Frustrating spins 1/2 and 3/2 on a ring of 11

Sites 1, 2 have spin s = 3/2; sites 3…11 have spin s = 1/2. H = Σ J Sᵢ·Sⱼ over 11 bonds:
J = 1 on 1–2, 1–11, 2–3, 4–5, 5–6, 6–7
J = −1 on 3–4, 7–8, 9–10, 10–11
J = x on 8–9
As x rises from 0, bound the first point x* at which the ground state's total spin changes.

Bounds are rounded outwards (lower ones down, upper ones up), and the intercepts and slopes of the states' lines are rounded up. Percentages come from the printed bounds.

Write H = A + xB. For x ≤ 0, Lieb–Mattis applies to the sublattices {1,3,4,6} and {2,5,7…11}, of spins 3/2 + 3×1/2 = 3 and 3/2 + 6×1/2 = 9/2, so S = 3/2. Let E be the lowest energy with S = 3/2, and F that of the other 7 sectors. Certified diagonalization (0.1 s) gives, at x = 0:
S | multiplets | energy ≥ | slope ⟨B⟩ ≤
1/2 | 242 | −7.832 | −0.444
3/2 | 374 | −7.846 | 0.229
5/2 | 362 | −7.307 | 0.249
7/2 | 254 | −6.491 | 0.249
9/2 | 130 | −4.838 | 0.250
The 3 sectors left out have energy ≥ −3.049.

Split B into solvable pieces:
  S₈·S₉ ≥ −(1/2)×(1/2 + 1) = −0.75
So B ≥ −0.75. By Weyl, F ≥ −7.832 − 0.75x while E's state at x = 0 gives E ≤ −7.845 + 0.229x, so x* ≥ 0.013/0.979 ≥ 0.0132.

E and F are concave, so they lie above their chords and below their states' lines ⟨A⟩ + x⟨B⟩. The spin holds while one of E's lines is under F's chords, and has changed once one of F's lines is under E's chords. A coarse scan first finds the spin changed at x = 0.5, so start there.
x = 0.5: E ≥ −7.744 with line −7.82 + 0.154x, and F ≥ −8.094 (S = 1/2) with line −7.799 − 0.589x.
  −7.845 + 0.229x minus F's chord is −0.013 at 0 and 0.3635 at 0.5, so x* ≥ 0.5×0.013/0.3765 ≥ 0.0172.
  S = 1/2's line from x = 0, −7.831 − 0.444x, minus E's chord is 0.015 at 0 and −0.309 at 0.5, so x* ≤ 0.5×0.015/0.324 ≤ 0.0232.
x = 0.02: E ≥ −7.841 with line −7.8455 + 0.2274x, and F ≥ −7.8401 (S = 1/2) with line −7.8309 − 0.4521x.
  [0, 0.02] is safe: at worst, at 0.02, −7.8409 < −7.8401.
  −7.8455 + 0.2274x minus F's chord is −0.000852 at 0.02 and 0.3622 at 0.5, so x* ≥ 0.02 + 0.48×0.000852/0.363052 ≥ 0.02112.
  −7.8309 − 0.4521x minus E's chord is 0.001058 at 0.02 and −0.31295 at 0.5, so x* ≤ 0.02 + 0.48×0.001058/0.314008 ≤ 0.02162.
x = 0.022: E ≥ −7.8406 with line −7.8455 + 0.2273x, and F ≥ −7.841 (S = 1/2) with line −7.8309 − 0.4529x.
  −7.8455 + 0.2273x minus F's chord is −0.000854 at 0.02 and 0.0005006 at 0.022, so x* ≥ 0.02 + 0.002×0.000854/0.0013546 ≥ 0.02126.
  −7.8309 − 0.4529x minus E's chord is 0.001042 at 0.02 and −0.0002638 at 0.022, so x* ≤ 0.02 + 0.002×0.001042/0.0013058 ≤ 0.02160.
x = 0.0214: E ≥ −7.8407 with line −7.8455 + 0.2273x, and F ≥ −7.8407 (S = 1/2) with line −7.8309 − 0.4526x.
  −7.8455 + 0.2273x minus F's chord is −0.000854 at 0.02 and 0.00006422 at 0.0214, so x* ≥ 0.02 + 0.0014×0.000854/0.00091822 ≥ 0.02130.
  −7.8309 − 0.4529x minus E's chord is 0.00010794 at 0.0214 and −0.0002638 at 0.022, so x* ≤ 0.0214 + 0.0006×0.00010794/0.00037174 ≤ 0.02158.

So 0.02130 ≤ x* ≤ 0.02158. The width is 1.3% of the lower end, and Weyl's bound reached 62% of that end. To first order in x, S = 1/2 would cross at (−7.832 + 7.846)/(0.229 + 0.444) ≈ 0.0208. Classical spins start to cant near 0.129. Further diagonalization finds a ground state with S = 1/2 at x = 0.0217, 0.5, 1, 1.5, 2, 3, 5 and 10.